Density-matrix bounds for BeCl⁻ as its bond stretches, (10e, 8o)

The bond length is set to r = 1.7, 1.98, 2.4, 2.9, 3.4, 4 and 5 Å. At each point H is the Coulomb Hamiltonian of 10 electrons in the 8 natural orbitals of a ¹A₁ CASSCF/cc-pVDZ solution, with 6 inner orbitals (4 a₁, 1 b₁, 1 b₂) kept full. This finite model is defined by its integrals in double precision, and its lower bounds say nothing about the continuum.

Orbitals at 1.98 Å (C2v labels; main atomic weights; outer means beyond the valence shells):
1 (a₁): Cl 3sσ
2 (b₁), 3 (b₂): Cl 3pπ
4 (a₁): Cl 3pσ
5 (a₁): σ on Be; Be 2s 83%, Be 2p 11%
6 (b₁), 7 (b₂): Be 2pπ
8 (a₁): partly outer σ

E(r) is H's lowest singlet eigenvalue, in millihartree (mEh) from −474.168 hartree. The correlation energy will mean its depth below the restricted Hartree–Fock solution of H that is reached from Φ, the closed-shell determinant of these orbitals with most weight in that state. How do the lower bounds hold up along this path, and do MP2 or coupled cluster fall below them?

Energy bounds are rounded outwards (lower ones down, upper ones up), and MP2, CCSD and CCSD(T) energies towards E. The bounds' gaps, and the percentages that follow, come from the printed numbers, and are rounded up where marked ≤.

⟨H⟩ is linear in the one- and two-electron density matrices (the moments), so its minimum under conditions that every state obeys is a lower bound, here certified in interval arithmetic. The minimizing moments are called the optimum. With annihilators a, occupations n = a†a and their total N, ⟨B†B⟩ ≥ 0 for any linear combination B of monomials aa (D), a†a† (Q) or a†a (G). For aaa (T1) or a†aa (T2), the three-electron terms cancel in ⟨B†B + BB†⟩ ≥ 0. The moments are spin-invariant, and obey the sum rules ⟨X(N − 10)⟩ = ⟨XS_z⟩ = 0 for X = 1 or a†a.

Full CI gives the trial state Ψ (¹A₁), which is numerically exact, so the gaps below are the lower bounds' own slack.
r | natural occupations | weight of Φ | correlation energy | E ≤
1.7 Å | 2.00 2.00 2.00 1.99 1.86 0.07 0.07 0.01 | 0.92 | 40.7 | −18.943
1.98 Å | 2.00 2.00 2.00 1.99 1.84 0.08 0.08 0.01 | 0.91 | 42.2 | −42.080
2.4 Å | 2.00 2.00 2.00 1.99 1.83 0.09 0.09 0.01 | 0.91 | 42.2 | −32.330
2.9 Å | 2.00 2.00 2.00 1.99 1.83 0.08 0.08 0.01 | 0.91 | 41.3 | −15.576
3.4 Å | 2.00 2.00 2.00 1.99 1.83 0.08 0.08 0.01 | 0.91 | 40.9 | −4.813
4 Å | 2.00 2.00 2.00 1.99 1.84 0.08 0.08 0.01 | 0.91 | 40.6 | 2.907
5 Å | 2.00 2.00 2.00 1.99 1.84 0.08 0.08 0.01 | 0.92 | 40.4 | 9.642

Lower bounds, with each gap as a share of the correlation energy:
r | DQ | DQG | DQG+T1 | DQG+T1+T2
1.7 Å | −70.2 (126%) | −21.72 (6.8%) | −19.739 (2.0%) | −18.996 (0.13%)
1.98 Å | −88.3 (110%) | −44.20 (5.0%) | −42.685 (1.4%) | −42.124 (0.10%)
2.4 Å | −92.6 (143%) | −33.892 (3.7%) | −32.804 (1.1%) | −32.355 (0.059%)
2.9 Å | −203.4 (455%) | −16.560 (2.4%) | −15.789 (0.52%) | −15.586 (0.024%)
3.4 Å | −332 (800%) | −5.461 (1.6%) | −4.918 (0.26%) | −4.816 (0.0073%)
4 Å | −451 (1118%) | 2.369 (1.3%) | 2.846 (0.15%) | 2.906 (≤ 0.0025%)
5 Å | −591 (1487%) | 8.767 (2.2%) | 9.607 (0.087%) | 9.641 (≤ 0.0025%)
mean seconds | 0.06 | 0.1 | 0.3 | 1.8

Next is the DQG optimum, uncertified. An eigenvalue is the least value of a condition's mean square over B with coefficients of norm 1 (– if above −10⁻⁵).
r | DQG gap | largest difference from Ψ's occupations | T1 eigenvalue | T2 eigenvalue | gap closed by T1
1.7 Å | 2.777 | 0.0039 | −0.0045 | −0.0065 | 71%
1.98 Å | 2.12 | 0.0037 | −0.0043 | −0.0063 | 71%
2.4 Å | 1.562 | 0.0041 | −0.0041 | −0.0058 | 70%
2.9 Å | 0.984 | 0.0042 | −0.0034 | −0.0049 | 78%
3.4 Å | 0.648 | 0.0044 | −0.0032 | −0.0051 | 84%
4 Å | 0.538 | 0.0063 | −0.0033 | −0.0062 | 89%
5 Å | 0.875 | 0.011 | −0.0036 | −0.011 | 96%

At 1.7 Å, where the DQG gap is largest in mEh, Ψ has the leading weights |22222000⟩ 0.920, |22220020⟩ 0.035, |22220200⟩ 0.035 (digits are occupations of that point's natural orbitals, in order). The DQG optimum violates T1, for example on orbitals 5 [σ on Be] and 6, 7 [Be 2pπ]. Take B₁ = a₇↓a₇↑a₆↑ and B₂ = a₆↑a₅↓a₅↑ (braces are anticommutators).
rounded mean of | Ψ | DQG
{B₁†, B₁} = n₆↑n₇↑n₇↓ + (1−n₆↑)(1−n₇↑)(1−n₇↓) = 1 − n₆↑ − n₇↑ − n₇↓ + n₆↑n₇↑ + n₆↑n₇↓ + n₇↑n₇↓ | 0.925 | 0.925
{B₂†, B₂} = n₅↑n₅↓n₆↑ + (1−n₅↑)(1−n₅↓)(1−n₆↑) | 0.037 | 0.034
{B₁†, B₂} = [n₆↑ + (1−n₆↑)]a†₇↑a†₇↓a₅↓a₅↑ = a†₇↑a†₇↓a₅↓a₅↑ | −0.182 | −0.185
In the last column the cross term's size exceeds the Cauchy–Schwarz limit √(0.925×0.034) = 0.177. For B = B₁ + 5B₂, ⟨B†B + BB†⟩ = 0.925 + 25×0.034 − 10×0.185 = −0.075, against 0.030 in Ψ. Alone, this 2×2 block gives E ≥ −21.60, closing 4.3% of the gap.

That optimum also violates T2, for example on orbitals 3 [Cl 3pπ], 5 [σ on Be] and 7 [Be 2pπ]. Take B₁ = a†₇↓a₅↑a₃↑ and B₂ = a†₅↓a₇↑a₃↑.
rounded mean of | Ψ | DQG
{B₁†, B₁} = n₃↑n₅↑(1−n₇↓) + (1−n₃↑)(1−n₅↑)n₇↓ = n₇↓ + n₃↑n₅↑ − n₃↑n₇↓ − n₅↑n₇↓ | 0.9257 | 0.9278
{B₂†, B₂} = n₃↑(1−n₅↓)n₇↑ + (1−n₃↑)n₅↓(1−n₇↑) | 0.0361 | 0.0355
{B₁†, B₂} = −[n₃↑ + (1−n₃↑)]a†₅↑a†₅↓a₇↓a₇↑ = −a†₅↑a†₅↓a₇↓a₇↑ | 0.1818 | 0.1850
In the last column the cross term's size exceeds the Cauchy–Schwarz limit √(0.9278×0.0355) = 0.1815. For B = B₁ − 5B₂, ⟨B†B + BB†⟩ = 0.9278 + 25×0.0355 − 10×0.1850 = −0.0347, against 0.0102 in Ψ. Alone, this 2×2 block gives E ≥ −21.69, closing 1.1% of the gap.

At 1.98 Å, Ψ has the leading weights |22222000⟩ 0.912, |22220200⟩ 0.040, |22220020⟩ 0.040. The DQG optimum violates T1, for example on orbitals 5 [σ on Be] and 6, 7 [Be 2pπ]. Take B₁ = a₇↓a₇↑a₆↑ and B₂ = a₆↑a₅↓a₅↑.
rounded mean of | Ψ | DQG
{B₁†, B₁} = n₆↑n₇↑n₇↓ + (1−n₆↑)(1−n₇↑)(1−n₇↓) = 1 − n₆↑ − n₇↑ − n₇↓ + n₆↑n₇↑ + n₆↑n₇↓ + n₇↑n₇↓ | 0.9172 | 0.9188
{B₂†, B₂} = n₅↑n₅↓n₆↑ + (1−n₅↑)(1−n₅↓)(1−n₆↑) | 0.0410 | 0.0377
{B₁†, B₂} = [n₆↑ + (1−n₆↑)]a†₇↑a†₇↓a₅↓a₅↑ = a†₇↑a†₇↓a₅↓a₅↑ | −0.1919 | −0.1933
In the last column the cross term's size exceeds the Cauchy–Schwarz limit √(0.9188×0.0377) = 0.1861. For B = B₁ + 5B₂, ⟨B†B + BB†⟩ = 0.9188 + 25×0.0377 − 10×0.1933 = −0.0717, against 0.0232 in Ψ. Alone, this 2×2 block gives E ≥ −44.066, closing 6.3% of the gap.

That optimum also violates T2, for example on orbitals 2 [Cl 3pπ], 5 [σ on Be] and 6 [Be 2pπ]. Take B₁ = a†₆↓a₅↑a₂↑ and B₂ = a†₅↓a₆↑a₂↑.
rounded mean of | Ψ | DQG
{B₁†, B₁} = n₂↑n₅↑(1−n₆↓) + (1−n₂↑)(1−n₅↑)n₆↓ = n₆↓ + n₂↑n₅↑ − n₂↑n₆↓ − n₅↑n₆↓ | 0.9176 | 0.9205
{B₂†, B₂} = n₂↑(1−n₅↓)n₆↑ + (1−n₂↑)n₅↓(1−n₆↑) | 0.0404 | 0.0397
{B₁†, B₂} = −[n₂↑ + (1−n₂↑)]a†₅↑a†₅↓a₆↓a₆↑ = −a†₅↑a†₅↓a₆↓a₆↑ | 0.1919 | 0.1933
In the last column the cross term's size exceeds the Cauchy–Schwarz limit √(0.9205×0.0397) = 0.1912. For B = B₁ − 5B₂, ⟨B†B + BB†⟩ = 0.9205 + 25×0.0397 − 10×0.1933 = −0.0200, against 0.0086 in Ψ. Alone, this 2×2 block gains next to nothing.

At 5 Å, Ψ has the leading weights |22222000⟩ 0.915, |22220200⟩ 0.041, |22220020⟩ 0.041. The DQG optimum violates T1, for example on orbitals 5 [Be 2sσ] and 6, 7 [Be 2pπ]. Take B₁ = a₇↓a₇↑a₅↑ and B₂ = a₆↓a₆↑a₅↑.
rounded mean of | Ψ | DQG
{B₁†, B₁} = n₅↑n₇↑n₇↓ + (1−n₅↑)(1−n₇↑)(1−n₇↓) = 1 − n₅↑ − n₇↑ − n₇↓ + n₅↑n₇↑ + n₅↑n₇↓ + n₇↑n₇↓ | 0.0407 | 0.0375
{B₂†, B₂} = n₅↑n₆↑n₆↓ + (1−n₅↑)(1−n₆↑)(1−n₆↓) | 0.0407 | 0.0375
{B₁†, B₂} = [n₅↑ + (1−n₅↑)]a†₇↑a†₇↓a₆↓a₆↑ = a†₇↑a†₇↓a₆↓a₆↑ | 0.0407 | 0.0408
In the last column the cross term's size exceeds the Cauchy–Schwarz limit √(0.0375×0.0375) = 0.0375. For B = B₁ − B₂, ⟨B†B + BB†⟩ = 0.0375 + 0.0375 − 2×0.0408 = −0.0066, against 0.0000 in Ψ. Alone, this 2×2 block, the better of two tried, gives E ≥ 8.937, closing 19% of the gap.

MP2, CCSD (iterated from the CISD amplitudes) and CCSD(T) are floating-point values for the same H, on the restricted Hartree–Fock solution that Φ relaxes to. A ? means that the printed bounds do not decide. Unmarked values lie above E.
r | HOMO–LUMO gap (hartree) | MP2 | CCSD | CCSD(T)
1.7 Å | 0.36 | −2.1 | −18.69 | −18.883
1.98 Å | 0.36 | −23.3 | −41.892 | −42.038
2.4 Å | 0.37 | −12.4 | −32.209 | −32.303
2.9 Å | 0.39 | 4.7 | −15.536 | −15.567
3.4 Å | 0.39 | 15.5 | −4.798 | −4.809
4 Å | 0.38 | 23.2 | 2.911 | 2.908
5 Å | 0.35 | 29.7 | 9.642 ? | 9.642 ?
None of the values shown falls below a lower bound.

One point's lower bound and another's upper bound enclose E(5 Å) − E(1.98 Å), which the trial energies put at 51.722.
conditions | at least | at most | width over that
DQG | 8.767 − (−42.080) = 50.847 | 9.642 − (−44.20) = 53.842 | 5.8%
DQG+T1 | 9.607 − (−42.080) = 51.687 | 9.642 − (−42.685) = 52.327 | 1.2%
DQG+T1+T2 | 9.641 − (−42.080) = 51.721 | 9.642 − (−42.124) = 51.766 | 0.087%
DQG proves that 1.98 Å is the lowest of these points in this orbital space, whereas DQ cannot rule out 1.7 Å, 2.4 Å, 2.9 Å, 3.4 Å, 4 Å or 5 Å.